Li₃Be¹²⁺ as a butterfly: a lower bound from the local energy of a combination of Slater functions

An electron moves around these fixed nuclei, with positions (x, y, z) in bohr:
  1: charge 4 at (0, 0.134, −0.06)
  2: charge 3 at (0, −0.226, −0.06)
  3: charge 3 at (0.27, −0.046, 0.102)
  4: charge 3 at (−0.27, −0.046, 0.102)
E is the ground-state energy. In atomic units, without the constant repulsion between the nuclei, H = −∇²/2 + V, where V is the sum over the nuclei of −(charge)/(distance from the nucleus). Write Δ for ∇².
A variational calculation with many Gaussians gives E ≈ −34.26 (computed). The task is to prove a lower bound without a basis set.

Terms that are alike share a coefficient, and are written as sums:
  Σ is over all the nuclei
  Σ_A is over nucleus 1
  Σ_C is over nuclei 3 and 4
  Σ_K is over the pair (1, 2), 0.36 apart
  Σ_L is over the pairs (1, 3) and (1, 4), 0.36 apart
  Σ_M is over the pairs (2, 3) and (2, 4), 0.36 apart
Inside a sum, a is the electron's distance from the first nucleus and b from the second. So |∇a| = 1 and Δa = 2/a, and c = ∇a·∇b is the cosine of the angle between the directions to the two nuclei. Also r² = x² + y² + z².

For a positive function P, which may have cusps but no kink across a surface, the local energy of φ = P is
  W = Hφ/φ = V − ΔP/(2P).
For any state ψ, integration by parts gives ⟨ψ|H − W|ψ⟩ = ∫|∇ψ − ψ∇φ/φ|²/2 ≥ 0, so E ≥ inf W (Barta's inequality). If P is a linear combination of fixed functions, W ≥ a given bound is one linear constraint on the coefficients for each point, so the best bound comes from linear programs, and needs no integrals. Only a few constraints are active. Adding a multiple of f to P changes W at the rate ((V − W)f − Δf/2)/P. The sum of these rates, weighted by the active constraints' Lagrange multipliers, is the rate at which the best bound starts to change, so it gives the coefficient's sign. The exception is an f that outgrows P far away, as a negative coefficient would then make P negative. Limits are for ε → 0⁺. Where W diverges, the constraint is that its leading coefficient is not negative, and the rates are those of that coefficient. The rates use the printed coefficients. Multipliers and optimized values are only computed. The multipliers add up to 1, apart from those where W diverges, and negligible ones are left out. “Proved” means that P > 0 and W ≥ the bound were verified for all configurations by interval arithmetic on boxes, with 1/r as a coordinate far away, and with each pole bounded through its coefficient. Proved bounds are rounded down, and the gaps and their percentages come from the bounds and E as printed.

Far away, W tends to −k²/2 if P falls off as exp(−kr), so the bound can only approach E if k ≤ √(−2E) ≈ 8.28. Start with equal orbitals on all the nuclei, P = Σ(exp(−7.7a)). At a nucleus, W has a pole with coefficient 7.7/P minus the charge. For one nucleus of each kind:
  nucleus 1: P ≈ 1.185, coefficient 2.498
  nucleus 2: P ≈ 1.185, coefficient 3.498
  nucleus 3: P ≈ 1.138, coefficient 3.766
No pole is negative, and E ≥ −51.6 is proved, which leaves a gap of 17 to the computed E. W is lowest at (0, −0.03, 0.03), 0.19 from nucleus 1, which is constraint (1).

Each new term comes from a scan of simple ones, with exponents and constants sized from the variational calculation. Every candidate in turn is added, with all the coefficients roughly optimized, and is set aside if that fails or makes them very large. One of the rest is picked by how close its bound comes to the computed E, with a penalty for a long formula. The other candidates shown are sampled afterwards, favouring those that gain, but leaving out any that beat it or nearly tie. Pairs of the candidates shown are tried too, though some may be skipped. A pair is kept only if it looks clearly better than those tried that include the term picked and have no tiny coefficient. The search also tries dropping a term that it added earlier. These tries are reported only when they are adopted.

Round 1. About 120 candidates are tried for a term βf, including these:
  f = Σ_M((a + b) exp(−3.85a − 3.85b)), Δf = Σ_M((2/a − 7.7(a + b)/a + 2/b − 7.7(a + b)/b − 15.4(1 + c) + 29.645(1 + c)(a + b)) exp(−3.85a − 3.85b)). It outgrows P far away, so β ≥ 0.
  f = Σ_K((a − b)² exp(−3.85a − 3.85b)), Δf = Σ_K((4(a − b)/a − 7.7(a − b)²/a − 4(a − b)/b − 7.7(a − b)²/b + 4(1 − c) + 29.645(1 + c)(a − b)²) exp(−3.85a − 3.85b)).
  f = exp(−7.7√(0.05 + r²)), Δf = (59.29r²/(0.05 + r²) + 7.7r²/((0.05 + r²)√(0.05 + r²)) − 23.1/√(0.05 + r²)) exp(−7.7√(0.05 + r²)).
  f = Σ_M(a exp(−7.7b)), Δf = Σ_M((2/a − 15.4a/b + 59.29a − 15.4c) exp(−7.7b)). It outgrows P far away, so β ≥ 0.
  f = Σ_K(exp(−6.16a − 1.54b)), Δf = Σ_K((−12.32/a − 3.08/b + 2.3716(17 + 8c)) exp(−6.16a − 1.54b)).
With all the coefficients optimized again:
  f | rate at (1) | best β | bound
  Σ_M((a + b) exp(−3.85a − 3.85b)) | 2.4 | 2.8 | −48.8
  Σ_K((a − b)² exp(−3.85a − 3.85b)) | −1.0 | −10 | −46.1
  exp(−7.7√(0.05 + r²)) | 12 | 4.7 | −39.7
  Σ_M(a exp(−7.7b)) | −2.3 | no gain (meaning under about 1% of what is left to gain)
  Σ_K(exp(−6.16a − 1.54b)) | 7.0 | 5.1 | −45.4
Keep exp(−7.7√(0.05 + r²)), so that P = Σ(exp(−7.7a)) + β exp(−7.7√(0.05 + r²)).
With β = 4.6, E ≥ −39.8 is proved, which leaves a gap of 5.5.

Round 2. About 120 candidates are tried for a term γf, including these:
  f = r² exp(−7.7√(0.2 + r²)), Δf = (6 + 59.29r⁴/(0.2 + r²) + 7.7r⁴/((0.2 + r²)√(0.2 + r²)) − 53.9r²/√(0.2 + r²)) exp(−7.7√(0.2 + r²)). It outgrows P far away, so γ ≥ 0.
  f = Σ_M((a − b) exp(−7.7a)), Δf = Σ_M((2/a − 15.4(a − b)/a − 2/b + 15.4(c − 1) + 59.29(a − b)) exp(−7.7a)).
  f = Σ_M((b² − a²) exp(−15b)), Δf = Σ_M((30a²/b − 90b − 225a² + 60ac + 225b²) exp(−15b)).
  f = y exp(−7.7√(0.2 + r²))/(0.2 + r²), Δf = (−38.5y/((0.2 + r²)√(0.2 + r²)) − 10y/(0.2 + r²)² + 59.29r²y/(0.2 + r²)² + 38.5r²y/((0.2 + r²)²√(0.2 + r²)) + 8r²y/(0.2 + r²)³) exp(−7.7√(0.2 + r²)).
With all the coefficients optimized again:
  f | best γ | bound
  r² exp(−7.7√(0.2 + r²)) | no gain
  Σ_M((a − b) exp(−7.7a)) | 0.55 | −38.0
  Σ_M((b² − a²) exp(−15b)) | 2.2 | −38.5
  y exp(−7.7√(0.2 + r²))/(0.2 + r²) | −2.2 | −38.9
Keep Σ_M((a − b) exp(−7.7a)), so that P = Σ(exp(−7.7a)) + β exp(−7.7√(0.05 + r²)) + γ Σ_M((a − b) exp(−7.7a)).
With γ = 0.55 and β = 4.3, E ≥ −38.1 is proved, which leaves a gap of 3.8.
At the optimum, the active constraints are:
  (1) (0.192, −0.183, −0.047), 0.20 from nucleus 2: multiplier 0.93
  (2) (0, −0.18, −0.1), 0.061 from nucleus 2: multiplier 0.07

Round 3. About 120 candidates are tried for a term δf, including these:
  f = exp(−15√(0.05 + r²)), Δf = (225r²/(0.05 + r²) + 15r²/((0.05 + r²)√(0.05 + r²)) − 45/√(0.05 + r²)) exp(−15√(0.05 + r²)).
  f = Σ_C(a exp(−20a)), Δf = Σ_C((2/a − 80 + 400a) exp(−20a)).
  f = Σ_L(exp(−7.7a)/(1 + b)), Δf = Σ_L((−15.4/(a(1 + b)) + 59.29/(1 + b) − 2/(b(1 + b)²) + 15.4c/(1 + b)² + 2/(1 + b)³) exp(−7.7a)).
  f = x² exp(−15√(0.05 + r²)), Δf = (2 + 225r²x²/(0.05 + r²) + 15r²x²/((0.05 + r²)√(0.05 + r²)) − 105x²/√(0.05 + r²)) exp(−15√(0.05 + r²)).
  f = Σ_L((b − a) exp(−7.7b)), Δf = Σ_L((−2/a + 2/b − 15.4(b − a)/b + 15.4(c − 1) + 59.29(b − a)) exp(−7.7b)).
With all the coefficients optimized again:
  f | rates at (1), (2) | weighted sum | best δ | bound
  exp(−15√(0.05 + r²)) | −0.16, −0.29 | −0.17 | −2.1 | −37.8
  Σ_C(a exp(−20a)) | −0.18, −0.068 | −0.17 | −2.8 | −37.6
  Σ_L(exp(−7.7a)/(1 + b)) | −2.0, −5.7 | −2.3 | no gain
  x² exp(−15√(0.05 + r²)) | 0.0094, −0.010 | 0.0080 | 28 | −37.8
  Σ_L((b − a) exp(−7.7b)) | 0.91, 0.29 | 0.87 | 1.1 | −37.2
Keep Σ_L((b − a) exp(−7.7b)), so that P = Σ(exp(−7.7a)) + β exp(−7.7√(0.05 + r²)) + γ Σ_M((a − b) exp(−7.7a)) + δ Σ_L((b − a) exp(−7.7b)).
With δ = 1, γ = 0.6 and β = 3, E ≥ −37.3 is proved, which leaves a gap of 3.0.
At the optimum, the active constraints are:
  (1) (0.17, −0.24, 0.18), 0.23 from nucleus 3: multiplier 0.69
  (2) (0, −0.17, −0.19), 0.14 from nucleus 2: multiplier 0.31

Round 4. So far k = 7.7. Try other values in P = Σ(exp(−ka)) + β exp(−k√(0.05 + r²)) + γ Σ_M((a − b) exp(−ka)) + δ Σ_L((b − a) exp(−kb)), optimizing the coefficients for each:
  k = 5.9: −43.65
  k = 6.6: −39.58
  k = 7.2: −36.90
  k = 7.7: −37.18
  k = 8.2: −38.92
Keep k = 7.2, so that P = Σ(exp(−7.2a)) + β exp(−7.2√(0.05 + r²)) + γ Σ_M((a − b) exp(−7.2a)) + δ Σ_L((b − a) exp(−7.2b)).
With δ = 1.25, γ = 0.42 and β = 2.2, E ≥ −37 is proved, which leaves a gap of 2.7.
At the optimum, the active constraints are:
  (1) (0, −0.115, −0.136), 0.13 from nucleus 2: multiplier 0.58
  (2) (0, 0.064, −0.06), 0.070 from nucleus 1: multiplier 0.34
  (3) (0.18, −0.19, 0.08), 0.17 from nucleus 3: multiplier 0.06
  (4) (0.3, −0.11, 0.13), 0.076 from nucleus 3: multiplier 0.02

Round 5. About 120 candidates are tried for a term ηf, including these:
  f = Σ_K(exp(−7.2b)/(0.3 + a)), Δf = Σ_K((−14.4/(b(0.3 + a)) + 51.84/(0.3 + a) − 2/(a(0.3 + a)²) + 14.4c/(0.3 + a)² + 2/(0.3 + a)³) exp(−7.2b)).
  f = Σ_L(ab exp(−3.6a − 3.6b)), Δf = Σ_L((2a/b + 2b/a − 7.2a(2 + c) − 7.2b(2 + c) + 2c + 25.92ab(1 + c)) exp(−3.6a − 3.6b)). It outgrows P far away, so η ≥ 0.
  f = Σ_K((b − a) exp(−7.2b)), Δf = Σ_K((−2/a + 2/b − 14.4(b − a)/b + 14.4(c − 1) + 51.84(b − a)) exp(−7.2b)).
  f = y² exp(−15√(0.05 + r²)), Δf = (2 + 225r²y²/(0.05 + r²) + 15r²y²/((0.05 + r²)√(0.05 + r²)) − 105y²/√(0.05 + r²)) exp(−15√(0.05 + r²)).
  f = Σ_K(exp(−7.2a − 3.6b)), Δf = Σ_K((−14.4/a − 7.2/b + 12.96(5 + 4c)) exp(−7.2a − 3.6b)).
  f = Σ_A(a exp(−7.2a)), Δf = Σ_A((2/a − 28.8 + 51.84a) exp(−7.2a)). It outgrows P far away, so η ≥ 0.
With all the coefficients optimized again:
  f | rates at (1), (2), (3), (4) | weighted sum | best η | bound
  Σ_K(exp(−7.2b)/(0.3 + a)) | 17, 0.25, −3.3, −5.9 | 9.6 | 0.12 | −36.29
  Σ_L(ab exp(−3.6a − 3.6b)) | −0.11, −1.2, −0.050, −1.1 | −0.50 | no gain
  Σ_K((b − a) exp(−7.2b)) | 2.9, 1.3, 0.88, 0.51 | 2.2 | 0.28 | −36.47
  y² exp(−15√(0.05 + r²)) | 0.0075, −0.0077, 0.0085, −0.0032 | 0.0022 | no gain
  Σ_K(exp(−7.2a − 3.6b)) | 2.2, 9.4, −0.78, −0.96 | 4.4 | 0.43 | −36.68
  Σ_A(a exp(−7.2a)) | −0.11, −2.3, −0.21, −0.78 | −0.87 | no gain
Keep Σ_K(exp(−7.2b)/(0.3 + a)), so that P = Σ(exp(−7.2a)) + β exp(−7.2√(0.05 + r²)) + γ Σ_M((a − b) exp(−7.2a)) + δ Σ_L((b − a) exp(−7.2b)) + η Σ_K(exp(−7.2b)/(0.3 + a)).
With η = 0.1, δ = 1.24, γ = 0.7 and β = 1.97, E ≥ −36.4 is proved, which leaves a gap of 2.1.

So far, P = Σ(exp(−7.2a)) + 1.97 exp(−7.2√(0.05 + r²)) + 0.7 Σ_M((a − b) exp(−7.2a)) + 1.24 Σ_L((b − a) exp(−7.2b)) + 0.1 Σ_K(exp(−7.2b)/(0.3 + a))
gives E ≥ −36.4. The gap is 6.2% of the binding energy, −E.

The search went further. Those steps are left out, as each gained little or was not proved, but they did lead to a better bound. The best one proved is E ≥ −36.22, which leaves a gap of 2.0, and comes from
  P = Σ(exp(−7.2a)) + 1.9 exp(−7.2√(0.05 + r²)) + 0.76 Σ_M((a − b) exp(−7.2a)) + 1.2 Σ_L((b − a) exp(−7.2b)) + 0.15 Σ_K(exp(−7.2b)/(0.3 + a)) + 0.3 Σ_L((a² − b²) exp(−15a)).